Weighted cluster bounds for the pair-hopping model on a two-dimensional net with four-rings, hexagons and three sites per cell at n = 1

Spin-½ electrons move on an infinite two-dimensional lattice with sites A, B and C in each cell. Each cell's bonds, with the far end's cell offset in brackets, are of three types:
  α: A–B
  β: B–C, C–A(0,1)
  γ: A–A(1,0), B–B(1,0)
Coordination numbers are 4 for A and B, and 2 for C.

  H = Σ_bonds [−t T_ij − W P_ij] + Σ_sites (U/2) q_i²,

with T_ij = Σ_σ (c†_iσ c_jσ + h.c.), q_i = n_i − 1 and P_ij = c†_i↑ c†_i↓ c_j↓ c_j↑ + h.c. Here t = 1, W = 1 and U = −2. There is n = 1 electron per site, and e is the ground-state energy per site. How well do clusters of 2 to 8 sites bound e from below?

Bounds are rounded outwards (lower ones down, upper ones up), and levels are rounded down unless marked “about”. Unless stated otherwise, gaps and percentages come from the printed numbers.

Single bonds. Sharing each site's terms equally among its bonds writes H as a sum of two-site operators h.
  α, 1 per cell (1 = A, 2 = B): h = −T_12 − P_12 − 0.25(q_1² + q_2²). With N = 0 to 4 electrons the lowest levels are −0.5, −1.25, −0.75 − 0.25√73 ≥ −2.8861, −1.25 and −0.5.
  β, 2 per cell (1 = B, 2 = C): h = −T_12 − P_12 − 0.25 q_1² − 0.5 q_2². The levels are −0.75, −0.375 − 0.125√65 ≥ −1.3828, −0.875 − 0.125√305 ≥ −3.0581, −0.375 − 0.125√65 ≥ −1.3828 and −0.75.
  γ, 2 per cell (1 = A, 2 = A): the same h as α.
The minima add, so e ≥ [−2.8861 + 2 × (−3.0581) + 2 × (−2.8861)]/3 ≥ −4.9249.

Upper bounds come from trial states. Uncorrelated sites, filled at random so as to minimize just the on-site terms, have energy −1. A BCS state (on-site pair amplitudes up to 0.39) gives e ≤ −2.4728. Separate strips holding 9/10 of the bonds, in matrix-product states of bond dimension 120, give e ≤ −2.4132. A gap is the distance from a lower bound to −2.4728, relative to the energy −1 + 2.4728 = 1.4728 gained over the uncorrelated sites.

Anderson's clusters. Averaging a ground state over the lattice's symmetries keeps its energy and gives equivalent terms equal means. The equivalent sites are A ~ B. So if a cluster operator h has the same total coefficient, for each type of term, as one cell of H, then 3e = ⟨h⟩, which is at least the lowest level λ of h over all sectors of particle number and Sᶻ. Particle–hole symmetry makes a chemical potential unnecessary. A cluster's means refer to the lowest state of h, or to a mixture if there are several. Several clusters (I, II, …) may share h, and then their λ add. In equal sharing, each of them counts once for every symmetric copy that it has per cell. The table gives the lower bound on e when each total is shared equally, and when the shares are optimized. Sites are named by position, so B10 is site B of cell (1,0).
row | sites | shape | bonds | largest sector | equal weights | optimized | gap | seconds
(a) | A00 B00 A10; B00 C00 A01 | path; path | 1α 1γ; 2β | 9 | −3.7249 | −3.6551 | 80% | 0.1
(b) | A01 C10 A11; A00 B00 C00 | path; path | 1β 1γ; 1α 1β | 9 | −3.6964 | −3.6727 | 81% | 0.1
(c) | A00 B00 C00 B10 | star | 1α 1β 1γ | 36 | −3.2780 | −3.1491 | 46% | <0.1
(d) | A00 B00 C00 A10 B10 | 4-ring, one dangling site | 2α 1β 2γ | 100 | −3.4913 | −3.1131 | 43% | 0.2
(e) | A01 C10 A11 B11 A21 | star | 1α 1β 2γ | 100 | −3.0255 | −2.8699 | 27% | 0.1
(f) | A00 B00 C00 A10 B10 C10 | 4-ring, two dangling sites | 2α 2β 2γ | 400 | −3.4237 | −3.0715 | 41% | 0.3
(g) | A01 B10 C10 A11 B11 A21 | tree | 1α 2β 2γ | 400 | −3.1324 | −2.7986 | 22% | 0.4
(h) | A01 B01 C10 A11 B11 A21 B21 | two 4-rings, one dangling site | 3α 1β 4γ | 1225 | −3.3765 | −2.8655 | 27% | 2
(i) | A01 B01 B10 C10 A11 B11 A21 | 4-ring, three dangling sites | 2α 2β 3γ | 1225 | −3.1357 | −2.7861 | 21% | 2
(j) | A01 B01 C10 A11 B11 C11 A21 B21 | two 4-rings, two dangling sites | 3α 2β 4γ | 4900 | −3.1764 | −2.8286 | 24% | 4
With equal weights (d), (f), (g), (h), (i) and (j) each lose to some smaller cluster. Optimized, (e) with 5 sites beats every equal-weight row. At equal size, optimized (e) beats (d), (g) beats (f) and (i) beats (h) despite having fewer bonds.

Number the sites as listed, from 1. Row (a) has bonds α 12, γ 13 in I and β 12 23 in II. Its optimized weights round to
  h on I = −T_12 − 2 T_13 − P_12 − 2 P_13 − 2.39 q_1² + 0.12 q_2² − 0.04 q_3².
  h on II = −2(T_12 + T_23)/2 − 2(P_12 + P_23)/2 + 0.31(q_1² + q_3²)/2 − q_2².
With 0, 1, 2, … electrons the lowest levels are about −2.31, −3.65, −7.093, −7.090, −7.093, −3.65, −2.31 on I; −0.69, −1.80, −3.873, −3.873, −3.873, −1.80, −0.69 on II. The proved minima give e ≥ [−7.0926 − 3.8732]/3 ≥ −3.6553. A separate certificate, not shown, has less rounded coefficients, and its own minima over all particle numbers give −3.6551.

Row (e) has bonds α 34, β 23, γ 13 35. Its optimized weights round to
  h = −T_34 − 2 T_23 − 2(T_13 + T_35)/2 − P_34 − 2 P_23 − 2(P_13 + P_35)/2 + 0.44(q_1² + q_5²)/2 − 2.66 q_3² + 0.22 q_4² − q_2².
The levels are about −3.00, −4.44, −8.30, −8.43, −8.609, −8.610, −8.609, −8.43, −8.30, −4.44, −3.00. The proved minimum gives e ≥ −8.6098/3 ≥ −2.8700. A separate certificate with less rounded coefficients gives −2.8699.

Row (g) has bonds α 45, β 23 34, γ 14 46. Its optimized weights round to
  h = −T_45 − 0.31 T_23 − 1.69 T_34 − 2(T_14 + T_46)/2 − P_45 − 0.25 P_23 − 1.75 P_34 − 2(P_14 + P_46)/2 + 0.45(q_1² + q_6²)/2 + 0.15 q_2² − 2.82 q_4² + 0.22 q_5² − q_3².
The levels are about −3.00, −4.29, −7.76, −7.98, −8.28, −8.34, −8.396, −8.34, −8.28, −7.98, −7.76, −4.29, −3.00. The proved minimum gives e ≥ −8.3964/3 = −2.7988. A separate certificate with less rounded coefficients gives −2.7986.

Row (i) has bonds α 12 56, β 34 45, γ 15 26 57. In its certificate, h is the sum over rows of the coefficient times the average of the operators.
operators | equal share | mean at equal shares (uncertified) | optimized coefficient, rounded
T_ij on α bonds, total −1:
  T_12 | 1/2 | 0.67 | −0.05
  T_56 | 1/2 | 0.31 | −0.95
T_ij on β bonds, total −2:
  T_34 | 1/2 | 1.57 | −0.33
  T_45 | 1/2 | 0.70 | −1.67
T_ij on γ bonds, total −2:
  T_15 | 1/3 | 0.82 | −1
  T_26 | 1/3 | 1.42 | −0.05
  T_57 | 1/3 | 1.21 | −0.95
q_i² on A and B, total −2:
  q_1² | 1/6 | 0.83 | 0.23
  q_2² | 1/6 | 0.74 | 0
  q_3² | 1/6 | 0.75 | 0.16
  q_5² | 1/6 | 0.70 | −2.77
  q_6² | 1/6 | 0.78 | 0.22
  q_7² | 1/6 | 0.81 | 0.16
P_ij on α bonds, total −1:
  P_12 | 1/2 | 0.33 | −0.04
  P_56 | 1/2 | 0.19 | −0.96
P_ij on β bonds, total −2:
  P_34 | 1/2 | 0.65 | −0.31
  P_45 | 1/2 | 0.21 | −1.69
P_ij on γ bonds, total −2:
  P_15 | 1/3 | 0.34 | −1.02
  P_26 | 1/3 | 0.60 | −0.05
  P_57 | 1/3 | 0.48 | −0.93
The terms that leave no choice add −q_4².
The levels are about −3.00, −4.24, −7.64, −7.87, −8.19, −8.26, −8.358, −8.357, −8.358, −8.26, −8.19, −7.87, −7.64, −4.24, −3.00. The proved minimum gives e ≥ −8.3585/3 ≥ −2.7862. A separate certificate with less rounded coefficients gives −2.7861. Equal weights let ⟨T_34⟩ exceed ⟨T_45⟩ by 0.87, and the optimum brings both to about 1.08.

Reweighting (i) gains 0.3496, or 53% of its gap at equal weights. By the unrounded bounds of separate runs, reweighting only P_ij gives 44% of that gain, only T_ij gives 35% and only q_i² gives 10%. Reweighting all but P_ij gives 80%, all but T_ij gives 60% and all but q_i² gives 77%.

The gap 0.3133 of (i) splits among the terms of H by the difference of their uncertified means:
term | coefficient per site | mean in the bound | in the best trial state | part of the gap
T_ij on α bonds | −1/3 | 0.6609 | 0.5389 | 0.0407
T_ij on β bonds | −2/3 | 1.0789 | 0.8471 | 0.1545
T_ij on γ bonds | −2/3 | 0.7073 | 0.5945 | 0.0752
q_i² on A and B | −2/3 | 0.7535 | 0.7649 | −0.0076
q_i² on C | −1/3 | 0.7772 | 0.8022 | −0.0083
P_ij on α bonds | −1/3 | 0.2947 | 0.3012 | −0.0022
P_ij on β bonds | −2/3 | 0.4638 | 0.3726 | 0.0608
P_ij on γ bonds | −2/3 | 0.3092 | 0.3091 | 0.0001
These approximate parts add up to 0.3132.

Result: −2.7861 ≤ e ≤ −2.4728, a gap of 21%. The lower bound comes from the separate certificate for row (i).